The hyperfine ground state of a copper complex with 22 nuclei

A spin 1/2, S₁, has H = Σ A S₁·I (model values, MHz) with 1 × ⁶³Cu (I = 3/2, A = 30), 4 × ¹⁴N (I = 1, A = 15), 8 × ³¹P (I = 1/2, A = 8), 4 × ³¹P (I = 1/2, A = 4), 4 × ¹⁴N (I = 1, A = −3) and 1 × ³¹P (I = 1/2, A = −12). Bound the lowest energy E₀.

Bounds are rounded outwards (lower ones down, upper ones up), term by term in the sums for δ. Errors come from the printed bounds.

E₀ is at least the sum of the minima of H's parts, and for spins a ≤ b a dot product lies between −a(b+1) and ab. Nucleus by nucleus, E₀ ≥ −30×(1/2)×(3/2 + 1) − 4×15×(1/2)×(1 + 1) − 8×8×(1/2)×(1/2 + 1) − 4×4×(1/2)×(1/2 + 1) − 4×3×(1/2)×1 − 12×(1/2)×(1/2) = −166.5.

Call the groups' total spins S₂ to S₇. A star of bonds has no sign problem, so by Perron–Frobenius the ground state has each at its largest size, K = 3/2 for S₂, 4×1 = 4 for S₃, 8×1/2 = 4 for S₄, 4×1/2 = 2 for S₅, 4×1 = 4 for S₆ and 1/2 for S₇. Lieb–Mattis gives its total spin, S = |3/2 + 4 + 4 + 2 − 4 − 1/2 − 1/2| = 13/2. The collinear state gives E₀ ≤ −(1/2)×(30×3/2 + 15×4 + 8×4 + 4×2 + 3×4 + 12×1/2) = −81.5, and group by group E₀ ≥ −30×(1/2)×(3/2 + 1) − 15×(1/2)×(4 + 1) − 8×(1/2)×(4 + 1) − 4×(1/2)×(2 + 1) − 3×(1/2)×4 − 12×(1/2)×(1/2) = −110.

Slice the couplings into nested layers, each with one coupling to a sum of spins S(…):
  15 S₁·S₂ ≥ −15×(1/2)×(3/2 + 1) = −18.75
  7 S₁·S(2,3) ≥ −7×(1/2)×(11/2 + 1) = −22.75
  4 S₁·S(2,3,4) ≥ −4×(1/2)×(19/2 + 1) = −21
  4 S₁·S(2,3,4,5) ≥ −4×(1/2)×(23/2 + 1) = −25
  −3 S₁·S₆ ≥ −3×(1/2)×4 = −6
  −12 S₁·S₇ ≥ −12×(1/2)×(1/2) = −3
So E₀ ≥ −96.5.

The negative couplings give at least −9, and the positive ones can be treated better. For spin 1/2 and A > 0 the ground state has every group up and the central spin down, mixed with single flip-flops. Its energy is −ΣAK/2 − δ, where the secular equation reads δ = Σ A²K/(2ΣAK + 2δ − A). Here 2ΣAK = 290 and A²K = 30²×3/2 = 1350, 15²×4 = 900, 8²×4 = 256, 4²×2 = 32. The right side falls with δ, so upper and lower bounds alternate, starting from half the largest A:
  δ ≤ 15 gives δ ≥ 1350/290 + 900/305 + 256/312 + 32/316 ≥ 4.655 + 2.95 + 0.82 + 0.101 = 8.526
  δ ≥ 8.526 gives δ ≤ 1350/277.052 + 900/292.052 + 256/299.052 + 32/303.052 ≤ 4.873 + 3.082 + 0.857 + 0.106 = 8.918
  δ ≤ 8.918 gives δ ≥ 1350/277.836 + 900/292.836 + 256/299.836 + 32/303.836 ≥ 4.8589 + 3.0733 + 0.8538 + 0.1053 = 8.8913
  δ ≥ 8.8913 gives δ ≤ 1350/277.7826 + 900/292.7826 + 256/299.7826 + 32/303.7826 ≤ 4.86 + 3.074 + 0.854 + 0.1054 = 8.8934
So E₀ ≥ −9 − (290/4 + 8.8934) = −90.3934.

From above, couple spins of sizes a and b to c (a ⊗ b → c), step by step. In a coupled state Sᵢ acts as gᵢS(X) (projection theorem), with g = 1 at first. Joining X to Y adds the energy G times the product S(X)·S(Y), where G = Σ A gᵢgⱼ over the bonds between them:
  Align S(1,7) to 1: g = 1/2, inner bonds −12×0.25 = −3.
  Align S(2,3,4) to 19/2: g = 3/19 for spin 3/2 and 8/19 for spin 4.
  S(1,7) with S(2,3,4), 1 ⊗ 19/2 → 17/2: product (80.75 − 2 − 99.75)/2 = −10.5, G = 30×(3/19)×(1/2) + 15×(8/19)×(1/2) + 8×(8/19)×(1/2) = 137/19, energy −2877/38; g scales by (2 − 10.5)/80.75 = −2/19 and 21/19.
  S(1,2,3,4,7) with S₅, 17/2 ⊗ 2 → 21/2: product (120.75 − 80.75 − 6)/2 = 17, G = 4×(−1/19) = −4/19, energy −68/19; g scales by (80.75 + 17)/120.75 = 17/21 and 4/21.
  S(1…5,7) with S₆, 21/2 ⊗ 4 → 13/2: product (48.75 − 120.75 − 20)/2 = −46, G = −3×(−17/399) = 17/133, energy −782/133.
So E₀ ≤ −3 − 2877/38 − 68/19 − 782/133 < −88.169, with S = 13/2.

Diagonalizing 2079 states certifies −90.152 ≤ E₀ ≤ −90.151 MHz. Measured from the upper end, and relative to the 8.651 that it gains below the collinear state, the errors are 883% for nuclei, 229% for groups, 73% for layers, 2.8% for δ and 23% for the coupled state. At total Sᶻ = 13/2, ⟨Sᶻ⟩ ≈ −0.417 for S₁, 1.366 for S₂, 3.728 for S₃, 3.786 for S₄, 1.926 for S₅, −3.459 for S₆ and −0.429 for S₇, which add up to it apart from rounding.